The 0–0 Franck–Condon factor for ²³Na³¹P⁻ → ²³Na³¹P

In the photodetachment of ²³Na³¹P⁻, each electronic state has a vibrational Hamiltonian H = −B d²/dρ² + V on ρ = r/rₑ > 0, where r is the bond length and z = 1 − 1/ρ. In cm⁻¹, for the reduced mass 13.196 u, without rotation or electron spin:

²³Na³¹P⁻ (⁴Σ⁻): rₑ = 2.811 Å, B = 0.1617, V = 70100z² − 74000z³ − 11000z⁴ − 273000z⁵ + 1300000z⁶, fitted to CCSD(T)/def2-TZVPPD energies from 2.45 to 3.54 Å.
²³Na³¹P (³Σ⁻): rₑ = 2.659 Å, B = 0.1807, V = 106300z² − 100000z³ − 92000z⁴ − 180000z⁵ + 2700000z⁶, fitted to CCSD(T)/def2-TZVPP energies from 2.32 to 3.21 Å.

Outside those ranges each V is only made to keep a single well. These rounded numbers define the problem. Use energy bounds to enclose q, the squared overlap in r of the two exact ground states. All claims are about this model, not about experiment.

Bounds, including any figure marked "at least", are rounded outwards (lower ones down, upper ones up), with Eckart's ε − L and α rounded up, and β − L down. Percentages, ratios and ⟨V⟩ (as ε less the kinetic energy) come from the printed numbers, but ε − L for several functions does not.

If a trial state has energy ε, and L ≤ E₀ and ε < β ≤ E₁, then Eckart's inequality limits its angle α from the ground state: sin²α ≤ (ε − L)/(β − L), in radians. A better L is Temple's, ε − σ²/(β − ε), where σ² is the energy variance. Kratzer's potential D(z − η)² supplies a first L, and β, through its levels D(1 − η)²(1 − g/n²), with g = D/B and n = v + ½ + √(g + ¼).

For ²³Na³¹P⁻, V ≥ 50060(z − 0.0003)² − 0.02 (g = 309590) gives L = 89.8, and V ≥ 50000(z − 0.0008)² − 1 gives β = 267.2. The state ρ^657.8 exp(−656ρ) has kinetic energy 0.1617·656²/1314.6 = 52.9327 and ⟨V⟩ ≈ 53.2544, so ε ≤ 106.1871. Then sin²α ≤ 16.4/177.4, and α ≤ 0.309. Its energy variance is 15.43, so Temple's bound is L = 106.0912, which gives sin²α ≤ 0.0959/161.1 and α ≤ 0.0245. On a grid, uncertified, α = 0.0061.

For ²³Na³¹P, V ≥ 83240z² (g = 460650) gives L = 122.5, and V ≥ 83800(z − 0.0009)² − 1 gives β = 366.3. The state ρ^765.7 exp(−764ρ) has kinetic energy 0.1807·764²/1530.4 = 68.9192 and ⟨V⟩ ≈ 69.3030, so ε ≤ 138.2222. Then sin²α ≤ 15.8/243.8, and α ≤ 0.258. Its energy variance is 17.13, so Temple's bound is L = 138.1470, which gives sin²α ≤ 0.0752/228.1 and α ≤ 0.0182. On a grid, uncertified, α = 0.0050.

In r the trial states decay as exp(−233.36891r) and exp(−287.32606r), and peak at 2.8187 and 2.6649 Å. With I(n, k) = Γ(n)/kⁿ their overlap is

I(1424.5, 520.69497)/√(I(1316.6, 466.73782)·I(1532.4, 574.65212)) ≈ 0.57119 ≈ cos 0.96284.

Angles between states obey the triangle inequality, so with Temple's bounds the exact states are 0.96284 ± 0.0427 apart, and 0.286 ≤ q ≤ 0.367. The table's later rows mix in neighbouring powers of ρ, equally on both sides, and θ is the angle between the two trial states.

functions | L from | ε − L of ²³Na³¹P⁻ | α of ²³Na³¹P⁻ | ε − L of ²³Na³¹P | α of ²³Na³¹P | θ | q | width/0.326880 | time
1 | Kratzer | 16.4 | 0.309 | 15.8 | 0.258 | 0.9628 | [0.00, 0.86] | 263% | –
1 | Temple | 0.0959 | 0.0245 | 0.0752 | 0.0182 | 0.96284 | [0.286, 0.367] | 25% | 6 ms
3 | Temple | 0.0950 | 0.0243 | 0.0747 | 0.0181 | 0.96299 | [0.287, 0.367] | 24% | 7 ms
5 | Temple | 5.89×10⁻⁵ | 0.000605 | 2.41×10⁻⁵ | 0.000326 | 0.9622047 | [0.3259, 0.3278] | 0.58% | 10 ms
7 | Temple | 5.37×10⁻⁷ | 5.78×10⁻⁵ | 8.51×10⁻⁷ | 6.11×10⁻⁵ | 0.9621968 | [0.32675, 0.32698] | 0.070% | 20 ms
9 | Temple | 2.85×10⁻⁸ | 1.34×10⁻⁵ | 3.90×10⁻⁹ | 4.14×10⁻⁶ | 0.96219626 | [0.326846, 0.326880] | 0.010% | 30 ms

Three functions gain almost nothing over one. From 1 to 9 functions the sum of Temple's two gaps shrinks 5300000-fold, but that of the angles, which go as their square roots, only 2400-fold. In the last row ²³Na³¹P⁻ contributes 76% of the total. Harmonic states exp(−a(r − rₑ)²/2), with a₁ = 83.3263 and a₂ = 108.480 Å⁻² and centres 0.152 Å apart, would give q = [2√(a₁a₂)/(a₁ + a₂)]·exp(−0.152²a₁a₂/(a₁ + a₂)) ≈ 0.33371, too high by at least 0.0068. In the Franck–Condon approximation, at least 67.3% of the transitions leave ²³Na³¹P vibrationally excited. The nine functions put the zero-point energies in [106.16321, 106.16322] and [138.20158, 138.20159], so it changes by an amount in [32.03836, 32.03838] cm⁻¹.

Gaps and ratios use the printed bounds unless stated. Intermediate decimals and uncertified values are each rounded from full precision.